Critical couplings of the well sech(r)/r, from Birman–Schwinger traces

In the continuum in three dimensions, H = −∇² − g v(r) (ħ = 1, mass ½), with v(r) = sech(r)/r. Bound states with ℓ = 3 appear at couplings g₁ < g₂ < …. Bound the first two from the sums Tₙ = Σⱼ gⱼ⁻ⁿ, then repeat for ℓ = 4 and for ℓ = 5.

Bounds are rounded outwards (lower ones down, upper ones up). Percentages come from the printed numbers.

At zero energy the radial function is r³f, with f″ + 8f′/r = −g v f and f(0) = 1. It decays when the Jost function D(g) = f(∞) vanishes. Expanding f = Σ(−g)ⁿfₙ gives f₀ = 1 and fₙ₊₁(r) = ∫₀^r s v(s) [1 − (s/r)⁷] fₙ(s) ds/7, and these nested integrals were enclosed with piecewise Taylor polynomials in 1.2 s. With D = Σ(−g)ⁿdₙ:

d₁ = ∫ r v dr/7 ≈ 0.2243995
d₂ ≈ 0.02318227, d₃ ≈ 0.001477395, d₄ ≈ 0.00006564126, d₅ ≈ 2.177901×10⁻⁶, d₆ ≈ 5.642384×10⁻⁸

Decimals are shown rounded, and later steps use unrounded values. D is the determinant Π(1 − g/gⱼ) of a positive kernel, so T₁ = d₁, T₂ = d₁T₁ − 2d₂, and so on by Newton's identities:

T₂ ≈ 0.0503551245 − 0.0463645499 ≈ 0.003990575
T₃ ≈ 0.0008954828 − 0.0052020903 + 0.0044321839 ≈ 0.0001255764
T₄ ≈ 0.000028179273 − 0.000092510597 + 0.000331526578 − 0.000262565040 ≈ 4.630214×10⁻⁶
T₅ ≈ 1.831652×10⁻⁷, T₆ ≈ 7.519558×10⁻⁹

Positivity means Tₙ^(−1/n) < g₁ < Tₙ₋₁/Tₙ. By Bonferroni's inequalities, the first zero of D cut off at order n is a lower bound for odd n and an upper one for even n. A validated node count gives 22.992 < g₁ < 22.993, and brackets give each printed bound's relative error, from the middle of that interval.

n | Tₙ^(−1/n) | Tₙ₋₁/Tₙ | zero at order n
1 | 4.4 (81%) | none | 4.4 (81%)
2 | 15.8 (31%) | 56.3 (145%) | none
3 | 19.9 (13%) | 31.8 (38%) | 7.4 (68%)
4 | 21.5 (6.5%) | 27.2 (18%) | none
5 | 22.25 (3.2%) | 25.3 (10%) | 10.6 (54%)
6 | 22.59 (1.8%) | 24.4 (6.1%) | none

Four traces also define a 2×2 Ritz problem, (T₁ − gT₂)(T₃ − gT₄) = (T₂ − gT₃)², or g² − 198.6476g + 4525.682 = 0. Its roots G₁ ≈ 26.2517 and G₂ ≈ 172.40 give g₁ ≤ 26.3, 1.3 times closer than T₃/T₄, and g₂ ≤ 173. Taking G₂⁻⁴ ≈ 1.13×10⁻⁹ out of T₄ raises that trace's bound from 21.5575 to g₁ ≥ 21.5588, which removes 0.091% of its error. Taking G₁⁻⁴ ≈ 2.1056×10⁻⁶ out of T₄ gives g₂ ≥ 25.0, which is 27% below the node count's g₂ ≈ 34.069.

For ℓ = 4, the kernel is [1 − (s/r)⁹]/9:
d₁ = ∫ r v dr/9 ≈ 0.1745329
d₂ ≈ 0.01428746, d₃ ≈ 0.0007335492, d₄ ≈ 0.00002664668
T₂ ≈ 0.030461742 − 0.028574918 ≈ 0.001886824
T₃ ≈ 0.00032931286 − 0.00249363204 + 0.00220064754 ≈ 0.00003632836
T₄ ≈ 6.3404942×10⁻⁶ − 0.0000269579162 + 0.0001280284842 − 0.0001065867032 ≈ 8.243590×10⁻⁷
Then g² − 319.6520g + 11797.78 = 0, so 33.1 ≤ g₁ ≤ 42.6 and, from T₄, 37.2 ≤ g₂ ≤ 278.

For ℓ = 5, the kernel is [1 − (s/r)¹¹]/11:
d₁ = ∫ r v dr/11 ≈ 0.1427997
d₂ ≈ 0.009677843, d₃ ≈ 0.0004158258, d₄ ≈ 0.00001276633
T₂ ≈ 0.020391745 − 0.019355686 ≈ 0.001036059
T₃ ≈ 0.00014794886 − 0.00138199273 + 0.00124747748 ≈ 0.00001343361
T₄ ≈ 1.91831473×10⁻⁶ − 0.00001002681501 + 0.00005937978908 − 0.00005106533895 ≈ 2.059499×10⁻⁷
Then g² − 470.6629g + 25669.56 = 0, so 46.9 ≤ g₁ ≤ 63.0 and, from T₄, 51.4 ≤ g₂ ≤ 408.

In these two cases node counts give g₁ ≈ 36.345 and 52.714, and g₂ ≈ 49.986 and 68.918, so g₂/g₁ goes from 1.48 to 1.38 and 1.31. Bargmann's 1/T₁ now falls short of g₁ by 84% and 87%, and T₂^(−1/2) by 37% and 41%. These intervals don't order the second ℓ = 3 level and the first ℓ = 5 level, which the node count puts at g ≈ 34.069 and 52.714.